A moment hierarchy for spins 2 on a snub dodecahedron

All 60 sites have spin s = 2. H = Σ J Sᵢ·Sⱼ over 150 bonds:
J = 4 on 1–2, 1–60, 2–60, 3–4, 3–5, 4–5, 6–7, 6–8, 7–8, 9–10, 9–11, 10–11, 12–13, 12–14, 13–14, 15–16, 15–17, 16–17, 18–19, 18–22, 19–22, 20–21, 20–31, 21–31, 23–24, 23–25, 24–25, 26–27, 26–28, 27–28, 29–30, 29–32, 30–32, 33–34, 33–35, 34–35, 36–37, 36–41, 37–41, 38–39, 38–40, 39–40, 42–43, 42–44, 43–44, 45–52, 45–53, 46–47, 46–51, 47–51, 48–49, 48–50, 49–50, 52–53, 54–55, 54–56, 55–56, 57–58, 57–59, 58–59
J = 1 on 1–3, 1–12, 2–4, 2–59, 3–6, 4–39, 5–7, 5–38, 6–9, 7–35, 8–10, 8–33, 9–12, 10–31, 11–14, 11–20, 13–15, 13–60, 14–16, 15–49, 16–19, 17–18, 17–48, 18–23, 19–20, 21–22, 21–30, 22–24, 23–47, 24–27, 25–26, 25–46, 26–43, 27–30, 28–29, 28–42, 29–34, 31–32, 32–33, 34–36, 35–37, 36–42, 37–38, 39–56, 40–41, 40–54, 41–44, 43–45, 44–53, 45–46, 47–48, 49–58, 50–51, 50–57, 51–52, 52–55, 53–54, 55–57, 56–59, 58–60
J = −1 on 1–13, 2–3, 4–38, 5–6, 7–33, 8–9, 10–20, 11–12, 14–15, 16–18, 17–49, 19–21, 22–23, 24–26, 25–47, 27–29, 28–43, 30–31, 32–34, 35–36, 37–40, 39–54, 41–42, 44–45, 46–52, 48–51, 50–58, 53–55, 56–57, 59–60
It has 8.7×10⁴¹ states and 60 site symmetries. Enclose its ground-state energy E₀.

Bounds are rounded outwards (lower ones down, upper ones up), and μ is rounded up. Gaps and percentages come from the printed bounds.

Luttinger–Tisza. The matrix J has det(x − J) = (x − 9)(x⁴ − 6x³ − 65x² + 230x + 1288)⁴(x⁵ + 9x⁴ − 41x³ − 631x² − 1943x − 1701)⁵(x⁶ − 4x⁵ − 82x⁴ + 78x³ + 1872x² + 4302x + 2869)³. Its lowest eigenvalue is about −6.3566 (5-fold), so J + μ ⪰ 0 for μ = 6.357. Then H + ½Σ μSᵢ² is a sum of squares, and E₀ ≥ −½Σ μ s(s+1) = −½(60×6.357×6) ≥ −1144.26. With s² instead, unentangled states have ⟨H⟩ ≥ −762.84.

Or split H into solvable pieces and their symmetry images, and add up the minima. S(A) sums the spins on the sites A:
  0.5 S₁·S(3,12) ≥ −0.5×2×(4 + 1) = −5 [60 images]
  2 S(1,2,60)² ≥ 0 [20 images]
  −S₁·S₁₃ ≥ −2×2 = −4 [30 images]
Pairs in several pieces get their full J: 2×0.5 = 1 on 1–3 (and pairs equivalent by symmetry). Subtract the squares' s(s+1) terms, 120×6 = 720. So E₀ ≥ −60×5 − 30×4 − 720 = −1140. Luttinger–Tisza's optimum would make −S₁·S₁₃ ≈ −5.0, below its minimum.

Matrix-product states of spin 0 keeping 10, 30, 100 and 300 multiplets (780 s) certify E₀ ≤ −824.07, −848.57, −864.05 and −875.38. From below, minimize ⟨H⟩ over moments that obey ⟨O†O⟩ ≥ 0 for O in a growing span of operators, and two commutator conditions that any ground state meets. Quadratics are Sᵢ·Sⱼ, Sᵢ×Sⱼ and the symmetric traceless tensors SᵢᵃSⱼᵇ (also with i = j). Gaps are relative to the best trial energy, −875.38:
  the identity and the 60 spins, which is Luttinger–Tisza with the best μ (37 moments, <0.1 s): E₀ ≥ −1144.19, gap 31%
  + quadratics on the 150 bonds (804 moments, 3 s): E₀ ≥ −934.27, gap 6.7%
  + ⟨[H, Sᵢ·Sⱼ×Sₖ]⟩ = 0 on connected sites, where it needs no new moments (804 moments, 2 s): E₀ ≥ −934.20, gap 6.7%
  + ⟨[O†, [H, O]]⟩ ≥ 0 on bonds (807 moments, 3 s): E₀ ≥ −934.19, gap 6.7%
So −15.570 ≤ E₀/60 ≤ −14.589. Entanglement gains at least −762.84 + 875.38 = 112.54, and the enclosure's width, 58.81, is 52% of that.

The quadratics gain 209.92 in reaching −934.27. That bound falls to −975.22 (20% of the gain lost) without Sᵢ·Sⱼ, falls to −1142.58 (99% of the gain lost) without Sᵢ×Sⱼ and barely changes without the tensors.

Uncertified mean ⟨Sᵢ·Sⱼ⟩ in the last relaxation (trial state in brackets), for 510 of the 1770 pairs:
  distance 1: −2.73 (−2.64) on 60 pairs like 1–2, −3.15 (−2.62) on 60 pairs like 1–3, 3.03 (2.83) on 30 pairs like 1–13
  distance 2: 1.98 (1.84) on 30 pairs like 1–4, 0.95 (0.50) on 60 pairs like 1–5, 1.02 (0.73) on 60 pairs like 1–6, −1.62 (−1.26) on 60 pairs like 1–11
  distance 3: −1.43 (−1.02) on 60 pairs like 1–7
  distance 4: 0.09 (0.35) on 30 pairs like 1–18
  distance 5: 1.01 (0.38) on 60 pairs like 1–22
The pieces' gap of 30% arises as the trial state's unrounded correlations give 0.5 S₁·S(3,12) ≈ −2.6 against −5, 2 S(1,2,60)² ≈ 4.3 against 0 and −S₁·S₁₃ ≈ −2.8 against −4.

With ⟨H⟩ at most the trial energy, quadratics and commutators certify that in any ground state ⟨Sᵢ·Sⱼ⟩, averaged over the 30 pairs like 1–13, is in [1.16, 3.93], out of [−6, 4]. Likewise S(S+1) ≤ 687.5, so the total spin is at most 25.